Ising star of five spins with a uniform cavity mode

With Pauli matrices X, Y, Z, and no cut-off on the quanta, whose energy is the unit,
H = h + a†a + gV(a + a†), g = 0.3,
h = 0.25(X₁ + X₂ + X₃ + X₄ + X₅) + Z₁Z₂ + Z₁Z₃ + Z₁Z₄ + Z₁Z₅,
V = Z₁ + Z₂ + Z₃ + Z₄ + Z₅.
Enclose the lowest energy E.

Bounds are rounded outwards (lower ones down, upper ones up). Gaps come from the printed numbers.

h has the lowest level −4.132. With |A|² = A†A, dropping |a + gV|² leaves h − 0.09V² ≥ −4.9117, where
V² = 5 + 2(Z₁Z₂ + Z₁Z₃ + Z₁Z₄ + Z₁Z₅ + Z₂Z₃ + Z₂Z₄ + Z₂Z₅ + Z₃Z₄ + Z₃Z₅ + Z₄Z₅).
The bound ignores the commutators
C = [h, V] = −0.5i(Y₁ + Y₂ + Y₃ + Y₄ + Y₅),
D = [V, C] = −X₁ − X₂ − X₃ − X₄ − X₅,
C†C = 1.25 + 0.5(Y₁Y₂ + Y₁Y₃ + Y₁Y₄ + Y₁Y₅ + Y₂Y₃ + Y₂Y₄ + Y₂Y₅ + Y₃Y₄ + Y₃Y₅ + Y₄Y₅).

Eigenstates have ⟨[H, Va]⟩ = ⟨(C − V)a − gV²⟩ = 0. Adding cg times this and its adjoint turns the square into |a + g(1 − c)V − gcC|², and leaves h − g²[(1 + c²)V² − c(1 − c)D + c²C†C]. Its lowest level, a lower bound on E for any c, is at least −4.9111 at c = 0.01, −4.9107 at 0.02, −4.9104 at 0.03, −4.9105 at 0.05 and −4.9143 at 0.1 (near the best of eleven values tried, 8 ms in all). For c = 0.03 the operator is
h − 0.090081V² + 0.002619D − 0.000081C†C = −0.45050625 + 0.247381(X₁ + X₂ + X₃ + X₄ + X₅) − 0.0000405(Y₁Y₂ + Y₁Y₃ + Y₁Y₄ + Y₁Y₅ + Y₂Y₃ + Y₂Y₄ + Y₂Y₅ + Y₃Y₄ + Y₃Y₅ + Y₄Y₅) + 0.819838(Z₁Z₂ + Z₁Z₃ + Z₁Z₄ + Z₁Z₅) − 0.180162(Z₂Z₃ + Z₂Z₄ + Z₂Z₅ + Z₃Z₄ + Z₃Z₅ + Z₄Z₅).

The adiabatic bound works with the coordinate q = (a + a†)/2 instead. The zero-point energy of an oscillator of frequency κ gives a†a ≥ (1 − κ²)q² − (1 − κ)/2, and what is left can be minimized at each q. The lowest level of h + 0.6qV is concave in q, so it lies above its chords, and its slope is at most 3 in size. At q = 0, ±0.25, …, ±1.75 it is at least −4.133, −4.566, −5.005, −5.445, −5.888, −6.331, −6.776, −7.222. With κ = 0.25 the worst piece is −4.116 − 1.772q + 0.9375q² − 0.375, at q ≈ 0.945, so E ≥ −5.329. A finer and wider grid gives −5.3274 at κ = 0.25, and a coherent state at q = 0.875 gives E ≤ −4.900.

Ritz gives −4.637 with 1 quantum, −4.818 with 2, −4.8981 with 4 and −4.9027610 with 8. From below, E ≥ x if every 32×32 pivot Fₙ = h + n − x − (n + 1)g²VFₙ₊₁⁻¹V is positive, where a completed square shows Fₙ ≥ n/2 for large n. With that and Ritz at 22 quanta, E is in [−4.9027624, −4.9027623] (30 ms). Relative to the shift from h's level (≈ 0.771) the gaps are 1.2% (square), 0.99% (commutator) and 55% (adiabatic).

uncertified means | h | V² | D | C†C
lowest level at c = 0 | −4.12 | 8.76 | 0.82 | 1.25
at c = 0.03 | −4.12 | 8.76 | 0.81 | 1.25
Ritz state, with ⟨a†a⟩ ≈ 0.78 | −4.12 | 8.79 | 0.74 | 1.26

As g varies, with the lower bounds on the left:
g | square | commutator (c) | adiabatic (κ) | E | coherent state
0.075 | −4.181 | −4.181 (0.05) | −4.362 (0.8) | [−4.180, −4.179] | −4.178
0.15 | −4.326 | −4.325 (0.05) | −4.628 (0.6) | [−4.322, −4.321] | −4.319
0.225 | −4.569 | −4.568 (0.05) | −4.943 (0.4) | [−4.563, −4.562] | −4.559
0.3 | −4.912 | −4.911 (0.03) | −5.328 (0.25) | [−4.903, −4.902] | −4.900
0.45 | −5.906 | −5.904 (0.03) | −6.357 (0.15) | [−5.893, −5.892] | −5.888
0.6 | −7.320 | −7.317 (0.03) | −7.780 (0.1) | [−7.300, −7.299] | −7.294